Density-matrix bounds for AsS₂ as the As–S1 bond stretches, (5e, 5o)

The model geometry is C2v, with these bond lengths in Å: each As–S 2.05. Angle: S1–As–S2 127°. From there As–S1 is set to r = 1.7, 2.05, 2.5, 3 and 3.5 Å, the pieces moving rigidly. At each point H is the Coulomb Hamiltonian of 5 electrons in the 5 natural orbitals of a ²A′ CASSCF/cc-pVDZ solution, with 30 inner orbitals (23 a′, 7 a″) kept full. This finite model is defined by its integrals in double precision, and its lower bounds say nothing about the continuum.

Orbitals at 2.05 Å (Cs labels; main atomic weights):
1 (a′): σ(As–S2); S2 3p 55%, As 4p 32%
2 (a″): π(As–S2); S2 3p 68%, As 4p 28%
3 (a′): on S1; S1 3p 81%
4 (a″): π*(As–S); As 4p 56%, S2 3p 31%
5 (a′): σ*(As–S2); S2 3p 36%, As 4p 35%

E(r) is H's lowest doublet eigenvalue, in millihartree (mEh) from −3029.215 hartree. The correlation energy will mean its depth below Φ, the high-spin determinant of these orbitals with most weight in that state. How do the lower bounds hold up along this path, and what do they prove about its shape?

Energy bounds are rounded outwards (lower ones down, upper ones up). The gaps and percentages that follow come from the printed numbers.

⟨H⟩ is linear in the one- and two-electron density matrices (the moments), so its minimum under conditions that every state obeys is a lower bound, here certified in interval arithmetic. The minimizing moments are called the optimum. With annihilators a, occupations n = a†a and their total N, ⟨B†B⟩ ≥ 0 for any linear combination B of monomials aa (D), a†a† (Q) or a†a (G). For aaa (T1) or a†aa (T2), the three-electron terms cancel in ⟨B†B + BB†⟩ ≥ 0. With S_z = S = 1/2, the sum rules are ⟨X(N↑ − 3)⟩ = ⟨X(N↓ − 2)⟩ = ⟨XS₊⟩ = 0 for X = 1 or a†a.

Full CI gives the trial state Ψ (²A′), which is numerically exact, so the gaps below are the lower bounds' own slack.
r | natural occupations | weight of Φ | correlation energy | E ≤
1.7 Å | 1.97 1.96 1.01 0.05 0.02 | 0.96 | 39.0 | 53.565
2.05 Å | 1.97 1.92 1.00 0.08 0.03 | 0.95 | 44.9 | −44.584
2.5 Å | 1.97 1.91 1.00 0.09 0.03 | 0.94 | 49.3 | −38.278
3 Å | 1.96 1.90 1.00 0.10 0.04 | 0.93 | 51.2 | 1.353
3.5 Å | 1.96 1.90 1.00 0.10 0.04 | 0.93 | 52.2 | 39.438

Lower bounds, with each gap as a share of the correlation energy:
r | DQ | DQG | DQG+T1 | DQG+T1+T2
1.7 Å | −26.3 (205%) | 51.40 (5.6%) | 53.009 (1.4%) | 53.547 (0.046%)
2.05 Å | −150.9 (237%) | −46.347 (3.9%) | −45.317 (1.6%) | −44.685 (0.22%)
2.5 Å | −153.2 (233%) | −39.914 (3.3%) | −39.110 (1.7%) | −38.404 (0.26%)
3 Å | −118.0 (233%) | −0.387 (3.4%) | 0.414 (1.8%) | 1.198 (0.30%)
3.5 Å | −84.5 (237%) | 37.555 (3.6%) | 38.286 (2.2%) | 39.193 (0.47%)
mean seconds | 0.03 | 0.07 | 0.1 | 0.6

Next is the DQG optimum, uncertified. An eigenvalue is the least value of a condition's mean square over B with coefficients of norm 1 (– if above −10⁻⁵).
r | DQG gap | largest difference from Ψ's occupations | T1 eigenvalue | T2 eigenvalue | gap closed by T1
1.7 Å | 2.165 | 0.0076 | −0.0033 | −0.0052 | 74%
2.05 Å | 1.763 | 0.0062 | −0.0049 | −0.0071 | 58%
2.5 Å | 1.636 | 0.0080 | −0.0050 | −0.0080 | 49%
3 Å | 1.740 | 0.0088 | −0.0047 | −0.0080 | 46%
3.5 Å | 1.883 | 0.0098 | −0.0042 | −0.0074 | 39%

At 1.7 Å, where the DQG gap is largest in mEh, Ψ has the leading weights |22100⟩ 0.957, |20120⟩ 0.011, |11210⟩ 0.011 (digits are occupations of that point's natural orbitals, in order). The DQG optimum violates T1, for example on orbitals 1 [mixed], 2 [π(As–S2)] and 4 [π*(As–S)]. Take B₁ = a₄↓a₁↓a₁↑ and B₂ = a₄↓a₂↓a₂↑ (braces are anticommutators).
rounded mean of | Ψ | DQG
{B₁†, B₁} = n₁↑n₁↓n₄↓ + (1−n₁↑)(1−n₁↓)(1−n₄↓) = 1 − n₁↑ − n₁↓ − n₄↓ + n₁↑n₁↓ + n₁↑n₄↓ + n₁↓n₄↓ | 0.0157 | 0.0168
{B₂†, B₂} = n₂↑n₂↓n₄↓ + (1−n₂↑)(1−n₂↓)(1−n₄↓) | 0.0029 | 0.0007
{B₁†, B₂} = [n₄↓ + (1−n₄↓)]a†₁↑a†₁↓a₂↓a₂↑ = a†₁↑a†₁↓a₂↓a₂↑ | 0.0063 | 0.0078
In the last column the cross term's size exceeds the Cauchy–Schwarz limit √(0.0168×0.0007) = 0.0034. For B = B₁ − 2B₂, ⟨B†B + BB†⟩ = 0.0168 + 4×0.0007 − 4×0.0078 = −0.0116, against 0.0021 in Ψ. Alone, this 2×2 block gives E ≥ 51.52, closing 5.5% of the gap.

That optimum also violates T2, for example on orbitals 2 [π(As–S2)] and 4 [π*(As–S)]. For B = a†₄↑a₄↓a₂↓, {B†, B} = n₂↓(1−n₄↑)n₄↓ + (1−n₂↓)n₄↑(1−n₄↓) = n₄↑ − n₂↓n₄↑ + n₂↓n₄↓ − n₄↑n₄↓ has the mean 0.0006 in Ψ, but −0.0012 in that optimum. Alone, this inequality gives E ≥ 51.42, closing 0.9% of the gap.

At 2.05 Å, Ψ has the leading weights |22100⟩ 0.945, |20120⟩ 0.028, |11111⟩ 0.014. The DQG optimum violates T2, for example on orbitals 1 [σ(As–S2)], 2 [π(As–S2)], 4 [π*(As–S)] and 5 [σ*(As–S2)]. Take B₁ = a†₂↓a₅↑a₂↑ and B₂ = a†₁↓a₄↑a₂↑.
rounded mean of | Ψ | DQG
{B₁†, B₁} = n₂↑(1−n₂↓)n₅↑ + (1−n₂↑)n₂↓(1−n₅↑) = n₂↓ − n₂↑n₂↓ + n₂↑n₅↑ − n₂↓n₅↑ | 0.0109 | 0.0107
{B₂†, B₂} = (1−n₁↓)n₂↑n₄↑ + n₁↓(1−n₂↑)(1−n₄↑) | 0.0011 | 0.0013
{B₁†, B₂} = −[n₂↑ + (1−n₂↑)]a†₁↓a†₅↑a₄↑a₂↓ = −a†₁↓a†₅↑a₄↑a₂↓ | 0.0033 | 0.0057
In the last column the cross term's size exceeds the Cauchy–Schwarz limit √(0.0107×0.0013) = 0.0037. For B = B₁ − 2B₂, ⟨B†B + BB†⟩ = 0.0107 + 4×0.0013 − 4×0.0057 = −0.0069, against 0.0021 in Ψ. Alone, this 2×2 block gives E ≥ −46.329, closing 1.0% of the gap.

That optimum also violates T1, for example on orbitals 1 [σ(As–S2)], 2 [π(As–S2)], 4 [π*(As–S)] and 5 [σ*(As–S2)]. Take B₁ = a₅↑a₄↓a₁↓ and B₂ = a₄↓a₄↑a₂↓.
rounded mean of | Ψ | DQG
{B₁†, B₁} = n₁↓n₄↓n₅↑ + (1−n₁↓)(1−n₄↓)(1−n₅↑) = 1 − n₁↓ − n₄↓ − n₅↑ + n₁↓n₄↓ + n₁↓n₅↑ + n₄↓n₅↑ | 0.0112 | 0.0110
{B₂†, B₂} = n₂↓n₄↑n₄↓ + (1−n₂↓)(1−n₄↑)(1−n₄↓) | 0.0011 | 0.0012
{B₁†, B₂} = −[n₄↓ + (1−n₄↓)]a†₁↓a†₅↑a₄↑a₂↓ = −a†₁↓a†₅↑a₄↑a₂↓ | 0.0033 | 0.0057
In the last column the cross term's size exceeds the Cauchy–Schwarz limit √(0.0110×0.0012) = 0.0036. For B = B₁ − 2B₂, ⟨B†B + BB†⟩ = 0.0110 + 4×0.0012 − 4×0.0057 = −0.0070, against 0.0024 in Ψ. Alone, this 2×2 block gives E ≥ −46.330, closing 1.0% of the gap.

At 3.5 Å, Ψ has the leading weights |22100⟩ 0.928, |20120⟩ 0.039, |11111⟩ 0.020. The DQG optimum violates T1, for example on orbitals 1 [mixed], 2 [π(As–S2)], 4 [π*(As–S2)] and 5 [σ*(As–S2)]. Take B₁ = a₄↓a₄↑a₁↓ and B₂ = a₅↓a₄↓a₂↑.
rounded mean of | Ψ | DQG
{B₁†, B₁} = n₁↓n₄↑n₄↓ + (1−n₁↓)(1−n₄↑)(1−n₄↓) = 1 − n₁↓ − n₄↑ − n₄↓ + n₁↓n₄↑ + n₁↓n₄↓ + n₄↑n₄↓ | 0.0486 | 0.0553
{B₂†, B₂} = n₂↑n₄↓n₅↓ + (1−n₂↑)(1−n₄↓)(1−n₅↓) | 0.0055 | 0.0040
{B₁†, B₂} = −[n₄↓ + (1−n₄↓)]a†₁↓a†₄↑a₅↓a₂↑ = −a†₁↓a†₄↑a₅↓a₂↑ | −0.0155 | −0.0176
In the last column the cross term's size exceeds the Cauchy–Schwarz limit √(0.0553×0.0040) = 0.0149. For B = B₁ + 3B₂, ⟨B†B + BB†⟩ = 0.0553 + 9×0.0040 − 6×0.0176 = −0.0143, against 0.0051 in Ψ. Alone, this 2×2 block, the better of two tried, gives E ≥ 37.583, closing 1.5% of the gap.

One point's lower bound and another's upper bound enclose E(3.5 Å) − E(2.05 Å), which the trial energies put at 84.022.
conditions | at least | at most | width over that
DQG | 37.555 − (−44.584) = 82.139 | 39.438 − (−46.347) = 85.785 | 4.3%
DQG+T1 | 38.286 − (−44.584) = 82.87 | 39.438 − (−45.317) = 84.755 | 2.2%
DQG+T1+T2 | 39.193 − (−44.584) = 83.777 | 39.438 − (−44.685) = 84.123 | 0.41%
DQG proves that 2.05 Å is the lowest of these points in this orbital space, whereas DQ cannot rule out 2.5 Å, 3 Å or 3.5 Å.